Glauber dynamics of a lattice gas on the cubic lattice

Every site of the cubic lattice (each site has 6 neighbours) has a particle (●) or none (○). A configuration's weight has a factor 1/2 per bond with both ends occupied. At rate 1 each site is redrawn given the rest. Bound the generator's least nonzero decay rate Δ, for all large periodic systems whose sides are multiples of 6 cells.

All bounds and ranges are rounded outwards (lower limits down, upper ones up). The percentage width comes from the printed bounds.

Dobrushin's bound. A one-site difference between two coupled copies heals at rate 1. It spreads to a neighbour no faster than its influence, the total variation by which it changes that neighbour's law. So Δ ≥ 1 − Σ influence. Throughout, outside neighbours are treated as independent, even if shared or adjacent, which only adds cases. A site's law, as one neighbour (the partner) changes, with one row for each value of its odds:
other neighbours | odds ●:○ without the partner | P(●) if the partner is ●, ○ | influence
●●●●● | 1:32 | 1/65, 1/33 | 32/2145
●●●●○ | 1:16 | 1/33, 1/17 | 16/561
●●●○○ | 1:8 | 1/17, 1/9 | 8/153
●●○○○ | 1:4 | 1/9, 1/5 | 4/45
●○○○○ | 1:2 | 1/5, 1/3 | 2/15
○○○○○ | 1:1 | 1/3, 1/2 | 1/6
Here 1 − (6·1/6) is 0, so it fails.

Pairs. Minus the generator is a sum H of projectors hₓ = 1 − (conditional average over site x), which commute unless adjacent, so H² ≥ H + Σ{h,h′} over bonds. Also {h,h′} ≥ −c(h + h′), with c the two sites' maximal correlation given the rest. The largest distinct values:
their odds without each other | joint weights | c²
1:1, 1:1 | [[1,2], [2,2]] | 2²/(3·4·3·4) = 1/36
So the largest c equals the largest influence, and this gains nothing on Dobrushin.

The coefficient of h may depend on the other sites, which h leaves alone. An exact check shows {h,h′} + ah + a′h′ ≥ 0 with these a, listed by the site's odds without its partner, for partner ●, ○:
1:32 → 0.122, 0.014; 1:16 → 0.148, 0.025; 1:8 → 0.176, 0.045; 1:4 → 0.207, 0.073; 1:2 → 0.231, 0.105; 1:1 → 0.23, 0.126
Over its bonds, a site's a add up to 6·0.122 = 0.732 amid ●●●●●●; 0.014 + 5·0.148 = 0.754 amid ●●●●●○; 2·0.025 + 4·0.176 = 0.754 amid ●●●●○○; 3·0.045 + 3·0.207 = 0.756 amid ●●●○○○; 4·0.073 + 2·0.231 = 0.754 amid ●●○○○○; 5·0.105 + 0.23 = 0.755 amid ●○○○○○; 6·0.126 = 0.756 amid ○○○○○○. The largest possible sum is 0.756, so Δ ≥ 0.244.

Clusters. A semidefinite program shares the products in H² among the bonds and the connected sets of k sites, so that each set's Σb{h,h′} + Σah is ≥ 0 for every boundary. Then Δ ≥ 1 − Σa, summed over the sets that contain a site.
k | shapes | boundary cases | Δ ≥ (each a constant) | Δ ≥ (each a depends on the neighbours) | unknowns in the latter | seconds
2 | 1 | 21 | none | 0.249 | 12 | 0.03
3 | 1 | 126 | 0.0452 | 0.263 | 41 | 0.3
4 | 3 | 830 | 0.101 | 0.270 | 95 | 8
Without the positive products of non-neighbours, k = 4 gives 0.260.

Upper bound. Δ ≤ ⟨H²⟩/⟨H⟩ for any test function. Take Σεₓuₓ, with u = 1, 0 on ●, ○ and ε alternating in sign. With dₓ = hₓuₓ, the ratio is 1 + 2Σ_bonds Re(ε*ε′)⟨dd′⟩/Σ_sites |ε|²⟨d²⟩. Each average lies between its extremes over all boundary conditions of a surrounding patch:
patch | ⟨d²⟩ | ⟨dd′⟩ | Δ ≤
12 sites (0.03 s) | 0.119 to 0.241 | 0.0125 to 0.0366 | 0.689
14 sites (0.04 s) | 0.121 to 0.237 | 0.0126 to 0.0359 | 0.682
20 sites (0.8 s) | 0.124 to 0.222 | 0.0131 to 0.0332 | 0.646
Per cell, the last is 1 + (−6·0.0131)/(0.222). So 0.270 ≤ Δ ≤ 0.646, a width of 58% of the upper bound.